Cutting a C₂₂H₁₄ hydrocarbon with one square, three hexagons and one octagon into fragments: lower bounds in the Hubbard model

The molecule is C₂₂H₁₄, with the SMILES C1=CC=C2C(=C1)C=CC1=C3C=CC4=C(C=C4)C=CC3=CC=C21. Its 22 carbons, numbered in that order, have one π orbital each, and the 26 bonds are 1–2–3–4–5–6, 7–8–…–16, 17–18–19–20–21–22, 1–6, 4–22, 5–7, 9–22, 10–19, 13–16 and 14–17. The Hamiltonian is H = −t Σ hᵢⱼ + U Σ nᵢ↑nᵢ↓, where hᵢⱼ = Σσ (c†ᵢσ cⱼσ + h.c.) hops along a bond. Here t = 1 and U = 4, so energies are in units of t.

We bound E₀, the lowest energy of this finite lattice model with 22 π electrons, using interacting pieces of at most six atoms.

Bounds are rounded outwards (lower ones down, upper ones up), unless marked “about”. Gaps and percentages come from the printed numbers.

From above, the best determinant found, which breaks spin symmetry with |n↑ − n↓| up to 0.81, gives −11.844 and a matrix-product state of bond dimension 300 gives E₀ ≤ −14.205, with a hopping energy of −24.0. For a lower bound, put xᵢ = nᵢ − 1 and qᵢ = xᵢ²/2. Since Σxᵢ = 0, the on-site terms equal 4Σqᵢ. If H is cut into pieces, E₀ is at least the sum of their lowest eigenvalues, each taken over all electron numbers N and spins S (Anderson's bound).

Start with the bonds. Each term is shared equally among those of the 26 pieces that contain it. Like pieces share a row.

piece | how many | N, S | energy ≥
−h₁₂ + 2(q₁ + q₂) | 8 | 2, 0 | −1.2361
−h₃₄ + 2q₃ + (4/3)q₄ | 12 | 2, 0 | −1.3334
−h₄₅ + (4/3)(q₄ + q₅) | 6 | 2, 0 | −1.4416

So E₀ ≥ −8×1.2361 − 12×1.3334 − 6×1.4416 = −34.5392. The pieces' ground states disagree: ⟨q₄⟩ is 0.154 in {3, 4} but 0.171 in {4, 22} (the trial state has 0.134). Moving a little of a term to the piece where it contributes the higher energy raises the sum.

The next table tunes the shares, then adds a free-electron piece that spans the whole graph (its minimum is −Σ|one-electron levels|), and then lets overlapping pieces trade terms Sᵢ·Sⱼ, xᵢxⱼ and longer hops that cancel in the sum. A piece that lies inside a larger one is dropped. A linking piece is a bond that those rings miss, with its neighbours if that makes at most six.

pieces | how many | atoms in each | equal | tuned | free piece | trades | gap/hopping energy | seconds
bonds | 26 | 2 | −34.54 | −34.47 | −25.12 | −25.12 | 45% | 5.7
stars (an atom and its neighbours) | 22 | 3–4 | −20.52 | −17.87 | −17.85 | −17.77 | 15% | 8.7
connected triples | 38 | 3 | −22.83 | −20.73 | −19.97 | −19.94 | 24% | 20
squares and hexagons with linking pieces | 10 | 4–6 | −19.18 | −17.33 | −17.23 | −16.85 | 11% | 20
connected sets of four | 61 | 4 | −22.41 | −17.12 | −17.12 | −16.44 | 9.3% | 130
bonds with all their neighbours | 23 | 4–6 | −19.82 | −16.48 | −16.48 | −15.80 | 6.6% | 85

For the bonds with all their neighbours, the three steps remove 59%, 0% and 12% of the equal shares' gap. The connected sets of four end above the squares and hexagons with linking pieces, although the latter have up to six atoms. Without the free piece, the tuned bonds do worse than simply dropping U, which gives about −30.03.

Here is a whole certificate on the squares and hexagons with linking pieces, with the shares from the column “tuned” rounded. Two pieces are left with no terms. A piece's slack is its mean in the trial state less its bound.

piece | copies | N, S | energy ≥ | slack
−(h₁₂ + h₁₆ + h₂₃ + h₃₄ + h₅₆) − 0.4h₄₅ + 4(q₁ + q₂ + q₃ + q₆) + 1.5q₄ + 1.9q₅ | 1 | 6, 0 | −3.694 | 0.464
−0.6h₄₅ − (h₄,₂₂ + h₅₇ + h₇₈ + h₈₉) − 0.7h₉,₂₂ + 2.5(q₄ + q₂₂) + 2.1q₅ + 4(q₇ + q₈) + 2.6q₉ | 1 | 6, 0 | −3.803 | 1.062
−(h₉,₁₀ + h₁₀,₁₁) − 0.5h₁₀,₁₉ − 0.3h₁₁,₁₂ + 1.1q₉ + 4.1q₁₀ + 3.1q₁₁ + 0.1q₁₂ − 0.1q₁₉ | 1 | 4, 0 or 6, 0 | −1.918 | 0.458
−0.3(h₉,₂₂ + h₁₉,₂₀) − (h₂₀,₂₁ + h₂₁,₂₂) + 0.3q₉ + 3.1q₂₀ + 4q₂₁ + 1.5q₂₂ | 1 | 5, 1/2 | −1.828 | 0.256
−0.5h₁₀,₁₉ − 0.4h₁₇,₁₈ − h₁₈,₁₉ − 0.7h₁₉,₂₀ − 0.1q₁₀ + 0.4q₁₇ + 3.3q₁₈ + 4.1q₁₉ + 0.9q₂₀ | 1 | 5, 1/2 | −1.633 | 0.294
−0.7h₁₁,₁₂ − h₁₂,₁₃ − 0.4(h₁₃,₁₄ + h₁₃,₁₆) + 0.9q₁₁ + 3.9q₁₂ + 4.1q₁₃ + 0.4q₁₆ | 1 | 5, 1/2 | −1.539 | 0.283
−0.2h₁₃,₁₄ − 0.6(h₁₃,₁₆ + h₁₄,₁₅) − h₁₅,₁₆ − 0.2q₁₃ − 0.3q₁₄ + 3.7q₁₅ + 3.6q₁₆ | 1 | 4, 0 | −1.585 | 0.159
−0.4(h₁₃,₁₄ + h₁₄,₁₅) − h₁₄,₁₇ − 0.6h₁₇,₁₈ + 0.1q₁₃ + 4.3q₁₄ + 0.3q₁₅ + 3.6q₁₇ + 0.7q₁₈ | 1 | 5, 1/2 | −1.444 | 0.262

So E₀ ≥ −3.694 − 3.803 − 1.918 − 1.828 − 1.633 − 1.539 − 1.585 − 1.444 = −17.444. The slacks add up to 3.238, which is this certificate's gap up to rounding, and 33% of that lies in the piece on {4, 5, 7, 8, 9, 22}. The best entry in the table of all the cuts gives −15.80 ≤ E₀ ≤ −14.205.